Where Temple's bound loses for ¹Σ⁺, ³Σ⁺ and ³Π in BeLi⁵⁺ at R = 0.5 bohr

Two electrons move in the continuum around fixed nuclei: Be and Li are a distance R apart, where R = 0.5. In atomic units Ĥ = h₁ + h₂ + 1/r₁₂, with h = −∇²/2 − 4/r_Be − 3/r_Li. Energies omit the nuclear repulsion, 12/0.5 = 24. The point group is C∞v, of whose rotations about the z axis only multiples of 45° are used to sort the states. In each of the sectors ¹Σ⁺ (totally symmetric), ³Σ⁺ and ³Π (transforming like x), the levels are E₀ ≤ E₁ ≤ …, with each multiplet counted once. How is a trial function's residual spread over kinetic energy, and what does weighting it gain?

Bounds are rounded outwards (lower ones and ρ down, upper ones up), and gaps and percentages come from the printed numbers. Gaps, w and w·m are rounded up, and shares of ‖r‖² down.

Certified lower bounds on the levels of h include −14.617 (1σ), −7.832 (2σ), −5.408 (1π), −4.625 (3σ), −3.089 (4σ), −2.766 (2π) and −2.509 (3π). Their sums bound the levels of Ĥ, as the repulsion is positive. Bazley's projection, 1/r₁₂ ≥ (Q r₁₂ Q)⁻¹ with Q spanned by the pairs of 41 orbitals, restores part of it:

sector | some low configurations without repulsion | Bazley's E₀ ≥ | Bazley's E₁ ≥
¹Σ⁺ | (1σ)² −29.234, 1σ 2σ −22.449, 1σ 3σ −19.242 | −26.924 | −20.441
³Σ⁺ | 1σ 2σ −22.449, 1σ 3σ −19.242, 1σ 4σ −17.706 | −21.041 | −18.314
³Π | 1σ 1π −20.025, 1σ 2π −17.383, 1σ 3π −17.126 | −18.836 | −16.670

For a normalized ψ of K symmetrized correlated Gaussians, λ = ⟨Ĥ⟩ is an upper bound and r = (Ĥ − λ)ψ is the residual. If λ < ρ ≤ E₁, then (Ĥ − E₀)(Ĥ − ρ) ≥ 0, which gives Temple's E₀ ≥ λ − ‖r‖²/(ρ − λ). Even with half its kinetic energy, h is certified to stay above −23. So with T the electrons' kinetic energy and any s > 0, Ĥ + c ≥ (T + s)/2 for c = 46 + s/2. Dividing the product by Ĥ + c discounts the residual's short wavelengths, and gives the weighted bound E₀ ≥ λ − μ(ρ + c)/(ρ − λ) for a certified μ ≥ 2⟨r|(T + s)⁻¹|r⟩. Both norms are rounded up far enough to cover the rounding of λ.

Both norms come from m(t) = ⟨r|exp(−tT)|r⟩, in which kinetic energies above about 1/t are damped: ‖r‖² = m(0), and μ must be at least 2∫exp(−st)m(t)dt over t > 0. That integrand is convex, so trapezoids overestimate it, and any μ ≥ Σ w·m will do. The weight w is exp(−st) times the lengths of the intervals beside t, with 2/s for the unbounded one. Each sector's first table has m for several bases, and that sum for the largest, all rounded up. Its second compares some smaller bases' gaps with their error, estimated by the height δ of their λ above the best one.

¹Σ⁺ has ρ = −20.441, s = 10 and c = 51:

t | m, K = 16 | m, K = 64 | m, K = 256 | w | w·m
0 | 38.2 | 5.84 | 1.16 | 2.00×10⁻⁷ | 2.32×10⁻⁷
2×10⁻⁷ | not computed | not computed | 0.0855 | 1.00×10⁻⁶ | 8.55×10⁻⁸
1×10⁻⁶ | not computed | not computed | 0.0187 | 4.80×10⁻⁶ | 8.98×10⁻⁸
5×10⁻⁶ | not computed | 0.713 | 0.00530 | 1.90×10⁻⁵ | 1.01×10⁻⁷
2×10⁻⁵ | not computed | 0.309 | 0.00222 | 9.50×10⁻⁵ | 2.11×10⁻⁷
0.0001 | 8.53 | 0.103 | 0.000809 | 0.000480 | 3.89×10⁻⁷
0.0005 | 2.83 | 0.0286 | 0.000248 | 0.00190 | 4.72×10⁻⁷
0.002 | 0.946 | 0.00903 | 7.27×10⁻⁵ | 0.00932 | 6.78×10⁻⁷
0.01 | 0.181 | 0.00153 | 1.14×10⁻⁵ | 0.0435 | 4.96×10⁻⁷
0.05 | 0.0216 | 0.000147 | 8.45×10⁻⁷ | 0.116 | 9.81×10⁻⁸
0.2 | 0.00224 | 1.91×10⁻⁵ | 7.88×10⁻⁸ | 0.0474 | 3.74×10⁻⁹

The sum is at most 2.86×10⁻⁶. With μ = 2.86×10⁻⁶ and λ = −26.7684534 the gap is 2.86×10⁻⁶·30.559/6.3274534 ≤ 0.0000139, against Temple's 1.16/6.3274534 ≤ 0.184. So E₀ ∈ [−26.7684673, −26.7684534].

K | λ | δ | ‖r‖² | μ | Temple gap/δ | weighted gap/δ
4 | −26.536 | 0.232 | 101 | 0.465 | 71 | 10
8 | −26.703 | 0.0655 | 68.8 | 0.145 | 168 | 11
16 | −26.755 | 0.0135 | 38.2 | 0.0327 | 448 | 12
32 | −26.7668 | 0.00165 | 13.9 | 0.00419 | 1332 | 12
64 | −26.76833 | 0.000123 | 5.84 | 0.000345 | 7504 | 14

³Σ⁺ has ρ = −18.314, s = 10 and c = 51:

t | m, K = 16 | m, K = 64 | m, K = 256 | w | w·m
0 | 44.7 | 6.99 | 1.60 | 1.00×10⁻⁶ | 1.60×10⁻⁶
1×10⁻⁶ | not computed | not computed | 0.0793 | 5.00×10⁻⁶ | 3.97×10⁻⁷
5×10⁻⁶ | not computed | 1.51 | 0.0253 | 1.90×10⁻⁵ | 4.81×10⁻⁷
2×10⁻⁵ | not computed | 0.588 | 0.0106 | 9.50×10⁻⁵ | 1.01×10⁻⁶
0.0001 | 16.4 | 0.194 | 0.00400 | 0.000480 | 1.92×10⁻⁶
0.0005 | 6.04 | 0.0627 | 0.00151 | 0.00190 | 2.87×10⁻⁶
0.002 | 1.73 | 0.0199 | 0.000568 | 0.00932 | 5.30×10⁻⁶
0.01 | 0.347 | 0.00340 | 0.000128 | 0.0435 | 5.57×10⁻⁶
0.05 | 0.0456 | 0.000415 | 1.23×10⁻⁵ | 0.116 | 1.43×10⁻⁶
0.2 | 0.00506 | 4.86×10⁻⁵ | 9.23×10⁻⁷ | 0.0474 | 4.38×10⁻⁸

The sum is at most 2.07×10⁻⁵. With μ = 2.07×10⁻⁵ and λ = −21.011811 the gap is 2.07×10⁻⁵·32.686/2.697811 ≤ 0.000251, against Temple's 1.60/2.697811 ≤ 0.594. So E₀ ∈ [−21.012062, −21.011811].

K | λ | δ | ‖r‖² | μ | Temple gap/δ | weighted gap/δ
1 | −18.731 | 2.28 | 138 | 3.15 | 145 | 108
2 | −19.724 | 1.29 | 132 | 1.82 | 73 | 33
4 | −20.538 | 0.474 | 114 | 0.859 | 108 | 27
8 | −20.860 | 0.152 | 81.5 | 0.318 | 211 | 27
16 | −20.984 | 0.0278 | 44.7 | 0.0607 | 602 | 27

³Π has ρ = −16.67, s = 10 and c = 51 (its Gaussians also reach ³Φ, which Bazley's bound puts above −15.847):

t | m, K = 16 | m, K = 64 | m, K = 256 | w | w·m
0 | 18.8 | 4.86 | 1.41 | 1.00×10⁻⁶ | 1.41×10⁻⁶
1×10⁻⁶ | not computed | not computed | 0.112 | 5.00×10⁻⁶ | 5.60×10⁻⁷
5×10⁻⁶ | not computed | 0.989 | 0.0257 | 1.90×10⁻⁵ | 4.89×10⁻⁷
2×10⁻⁵ | not computed | 0.298 | 0.0104 | 9.50×10⁻⁵ | 9.88×10⁻⁷
0.0001 | 3.82 | 0.0860 | 0.00444 | 0.000480 | 2.14×10⁻⁶
0.0005 | 1.33 | 0.0311 | 0.00175 | 0.00190 | 3.33×10⁻⁶
0.002 | 0.474 | 0.0121 | 0.000718 | 0.00932 | 6.70×10⁻⁶
0.01 | 0.124 | 0.00260 | 0.000163 | 0.0435 | 7.10×10⁻⁶
0.05 | 0.0177 | 0.000427 | 1.77×10⁻⁵ | 0.116 | 2.06×10⁻⁶
0.2 | 0.00217 | 6.37×10⁻⁵ | 1.93×10⁻⁶ | 0.0474 | 9.15×10⁻⁸

The sum is at most 2.49×10⁻⁵. With μ = 2.49×10⁻⁵ and λ = −18.819259 the gap is 2.49×10⁻⁵·34.33/2.149259 ≤ 0.000398, against Temple's 1.41/2.149259 ≤ 0.657. So E₀ ∈ [−18.819657, −18.819259].

K | λ | δ | ‖r‖² | μ | Temple gap/δ | weighted gap/δ
1 | −17.461 | 1.36 | 79.0 | 2.00 | 73 | 64
2 | −18.179 | 0.640 | 78.3 | 0.953 | 81 | 34
4 | −18.575 | 0.244 | 71.5 | 0.478 | 154 | 35
8 | −18.766 | 0.0533 | 36.4 | 0.0996 | 326 | 31
32 | −18.8181 | 0.00116 | 10.6 | 0.00271 | 4254 | 37

At most 2.72 m(t) of ‖r‖² can lie at kinetic energies T < 1/t, so the rest lies higher. That share is shown for the largest basis, using a lower bound on its ‖r‖². The table also gives the factors by which the error and the two norms fall as K grows, and the enclosure's width relative to the ionization energy (the ion's ground energy, from a separate trial function, less this level's upper bound: −14.615 + 26.768 = 12.153 for ¹Σ⁺, −14.615 + 21.011 = 6.396 for ³Σ⁺, −14.615 + 18.819 = 4.204 for ³Π).

sector | share of ‖r‖² | K | δ falls by | μ by | ‖r‖² by | width | seconds for the largest basis
¹Σ⁺ | 1 − 2.72·0.0855/1.15 ≥ 79% at T > 5000000 | 16 → 64 | 110 | 95 | 6.5 | 0.00011% | 20
³Σ⁺ | 1 − 2.72·0.0793/1.59 ≥ 86% at T > 1000000 | 4 → 16 | 17 | 14 | 2.6 | 0.0039% | 13
³Π | 1 − 2.72·0.112/1.38 ≥ 77% at T > 1000000 | 4 → 32 | 210 | 176 | 6.7 | 0.0095% | 25